Ising model on the breathing kagome lattice: how to share the energy among clusters

The infinite breathing kagome lattice has sites (0,0), (2,0), (0,2), repeated with periods (5,0) and (0,5), with metric R² = x² + xy + y². Each site has a spin σ = ±1, and H = Σ J σᵢσⱼ − Σ h σᵢ, counting each pair once, with couplings labelled by symmetry class.

class | R² | example | pairs per site
1 | 4 | (0,0) to (2,0) | 1
2 | 9 | (−3,0) to (0,0) | 1
3 | 19 | (−3,0) to (0,2) | 2
4 | 25 | (0,0) to (5,0) | 2

Bound the ground-state energy per site, E₀, for (J₁, J₂, J₃, J₄, h) = (12, −12, −5, 8, 6), (6, −2, −1, 1, 8) and (6, −1, 1, −1, 12).

With spatial averages M = ⟨σ⟩ and C = ⟨σᵢσⱼ⟩, the energy per site is E = J₁C₁ + J₂C₂ + 2J₃C₃ + 2J₄C₄ − hM. If a cluster's energy ε averages to E over its symmetry images, then E₀ ≥ min ε. Equal shares divide each coefficient by the number of such terms in the cluster. Optimized shares, from a linear program, move weight between terms that are congruent under the lattice's symmetries. Consistent marginals also allow differences of congruent products that are not in H, which average to zero too. Every bound is checked exactly on all states. The clusters need not be nested, and a site's letter also stands for its value.

sites | cluster | terms in M, C₁, C₂, C₃, C₄ | states up to symmetry
4 | a (0,−3), b (−3,0), c (2,0), d (0,2) | 4, 1, 1, 2, 2 | 10
5 | a (0,−3), b (−3,0), c (0,0), d (2,0), e (0,2) | 5, 3, 3, 2, 2 | 20
7 | a (0,−3), b (−5,0), c (−3,0), d (0,0), e (2,0), f (−5,2), g (0,2) | 7, 6, 3, 4, 4 | 72
9 | a (0,0), b (2,0), c (5,0), d (7,0), e (0,2), f (5,2), g (0,5), k (2,5), l (0,7) | 9, 9, 3, 6, 6 | 104
12 | a (5,−3), b (0,0), c (2,0), d (5,0), e (7,0), f (0,2), g (5,2), k (−3,5), l (0,5), m (2,5), o (5,5), p (0,7) | 12, 9, 9, 12, 12 | 752

The 5-site cluster can be checked by hand. The table below lists its states up to symmetry, with their sums of the terms in M, C₁, C₂, C₃, C₄, and their energies.
For (12, −12, −5, 8, 6), equal shares for (M, C₁, C₂, C₃, C₄) are (−6/5, 4, −4, −5, 8), which gives ε₁ ≥ −136/5. Adding −(3/10)(d + e) + (3/5)c + de − (1/2)(cd + ce) + (19/5)(ac + bc) − (38/5)ab, which averages to 0, gives ε₁′ ≥ −20.
For (6, −2, −1, 1, 8), equal shares are (−8/5, 2, −2/3, −1, 1), which gives ε₂ ≥ −44/5. Adding −(14/15)(d + e) + (14/15)(a + b) − (4/15)de + (2/15)(cd + ce), which averages to 0, gives ε₂′ ≥ −20/3.
For (6, −1, 1, −1, 12), equal shares are (−12/5, 2, −1/3, 1, −1), which gives ε₃ ≥ −51/5. Adding −(14/15)(d + e) + (14/15)(a + b) − (2/15)(ac + bc) + (4/15)ab, which averages to 0, gives ε₃′ ≥ −25/3.

abcde | sums of its terms | 5ε₁ | 5ε₁′ | 15ε₂ | 15ε₂′ | 15ε₃ | 15ε₃′
+++++ | 5, 3, 3, 2, 2 | 0 | 0 | −60 | −60 | −105 | −105
++++− | 3, −1, 3, 0, 0 | −98 | −100 | −132 | −100 | −153 | −125
+++−− | 1, −1, 3, −2, −2 | −116 | −100 | −84 | −36 | −81 | −25
++−++ | 3, −1, −1, 2, 2 | 12 | −60 | −92 | −100 | −133 | −125
++−+− | 1, −1, −1, 0, 0 | −6 | −90 | −44 | −12 | −61 | −25
++−−− | −1, 3, −1, −2, −2 | 56 | −20 | 124 | 180 | 131 | 195
+−+++ | 3, 3, −1, 0, 0 | 62 | 100 | 28 | 0 | −13 | −45
+−++− | 1, −1, −1, 2, −2 | −136 | −100 | −104 | −100 | −1 | −5
+−+−+ | 1, −1, −1, −2, 2 | 124 | 160 | 16 | 20 | −121 | −125
+−+−− | −1, −1, −1, 0, 0 | 6 | 60 | 4 | 24 | 11 | 35
+−−++ | 1, −1, −1, 0, 0 | −6 | 36 | −44 | −80 | −61 | −93
+−−+− | −1, −1, −1, 2, −2 | −124 | −94 | −56 | −52 | 71 | 67
+−−−+ | −1, −1, −1, −2, 2 | 136 | 166 | 64 | 68 | −49 | −53
+−−−− | −3, 3, −1, 0, 0 | 98 | 136 | 172 | 200 | 203 | 227
−−+++ | 1, 3, −1, −2, −2 | 44 | −32 | 76 | 20 | 59 | 11
−−++− | −1, −1, −1, 0, 0 | 6 | −72 | 4 | −20 | 11 | −9
−−+−− | −3, −1, −1, 2, 2 | 48 | −12 | 52 | 44 | 83 | 91
−−−++ | −1, −1, 3, −2, −2 | −104 | −100 | −36 | −100 | −9 | −65
−−−+− | −3, −1, 3, 0, 0 | −62 | −70 | 12 | −12 | 63 | 35
−−−−− | −5, 3, 3, 2, 2 | 60 | 60 | 180 | 180 | 255 | 255

For (12, −12, −5, 8, 6), take σ = −1 only where x − y ≡ 0 mod 3 (9-site cell). Its moments (M, C₁, C₂, C₃, C₄) are (1/3, −1/3, 1, −1/3, −1/3), so E₀ ≤ −20. The table gives a lowest state of each cluster under equal shares, and its lower bounds. Gaps, in brackets, are relative to the ordering energy (a uniformly random configuration’s energy minus this one’s), 20. Consistent marginals gain nothing over optimized shares on these clusters.

sites | lowest state | equal | optimized
4 | +++− | −27 (35%) | −26 (30%)
5 | +−++− | −136/5 (36%) | −20
7 | −−++−++ | −188/7 (34%) | −20
9 | −++−++++− | −44 (120%) | −224/9 (24%)
12 | ++−−+−−+−−++ | −26 (30%) | −20

So E₀ = −20. On 4 sites equal shares pick +++−, which, averaged over the cluster's symmetries, gives ⟨a⟩ = 1 but ⟨c⟩ = 0, although these are congruent.

For (6, −2, −1, 1, 8), take the structure found for (12, −12, −5, 8, 6). Its moments are (1/3, −1/3, 1, −1/3, −1/3), so E₀ ≤ −20/3. Gaps, in brackets, are relative to the ordering energy, 20/3. Consistent marginals gain nothing over optimized shares on these clusters.

sites | lowest state | equal | optimized
4 | +++− | −12 (80%) | −8 (20%)
5 | ++++− | −44/5 (32%) | −20/3
7 | +++++−− | −52/7 (11%) | −20/3
9 | −++−++++− | −32/3 (60%) | −20/3
12 | +−++−++++++− | −8 (20%) | −20/3

So E₀ = −20/3.

For (6, −1, 1, −1, 12), take σ = −1 only where x ≡ 2 mod 5 (3-site cell). Its moments are (1/3, −1/3, −1/3, −1/3, 1), so E₀ ≤ −25/3. Gaps, in brackets, are relative to the ordering energy, 25/3. Consistent marginals gain nothing over optimized shares on these clusters. An entry “same” repeats the bound to its left.

sites | lowest state | equal | optimized
4 | +++− | −13 (56%) | −9 (8.0%)
5 | ++++− | −51/5 (22%) | −25/3
7 | ++−+−++ | −185/21 (5.7%) | −25/3
9 | +++++−+−+ | −25/3 | same
12 | +++++−−++++− | −85/9 (13%) | −25/3

So E₀ = −25/3.

The linear programs for the two largest clusters took 0.06 s on 9 sites and 0.3 s on 12 sites.